A wire with two sharp bends

A hard-walled strip of width 1 has mitred corners. Its centre line comes from infinity, turns 90° left at A, runs 2, turns 45° left at B, and goes on for ever. Bound the eigenvalues λₙ of −∇² below the continuum's edge π².

Bounds are rounded outwards (lower ones down, upper ones up). Gaps and binding energies come from the printed numbers.

Let the two leads start 1/4 beyond the first and last inner corners. Cut each lead off. A hard wall at the cut raises the levels. A Robin wall with the coefficient κ = √(t − ε), where t is that lead's threshold, can only lower any level that lies below the energy ε. With ε at the edge, finite elements (Lehmann–Goerisch from below, Ritz from above) bracket the count:

lead kept, in widths | Robin levels ≥ | hard levels ≤ | count | time
0 | 8.687, 10.21 | 10.24 | 0 to 1 | 0.2 s
1/2 | 8.954, 10.08 | 9.486, 11.49 | 1 | 0.3 s
3/2 | 9.107, 9.985 | 9.196, 10.54 | 1 | 0.5 s

Putting ε at the level gives the lower bound below, and trial tails that decay at the rate κ give the upper one. Binding is the edge minus the upper bound.

n | κ | lower | upper | binding/edge | gap/binding
1 | 0.849 | 9.1471 | 9.1483 | 7.31% | 0.17%

So exactly one level lies below the edge. By the same method, a lone bend has its lowest level in [9.8208, 9.8210] at 45° and [9.1690, 9.1702] at 90°. So by the upper bounds λ₁ binds 1.03 times as strongly as the sharpest bend alone. The table gives the trial probabilities (uncertified).

n | AB | both ends
1 | 48.7% | 51.3%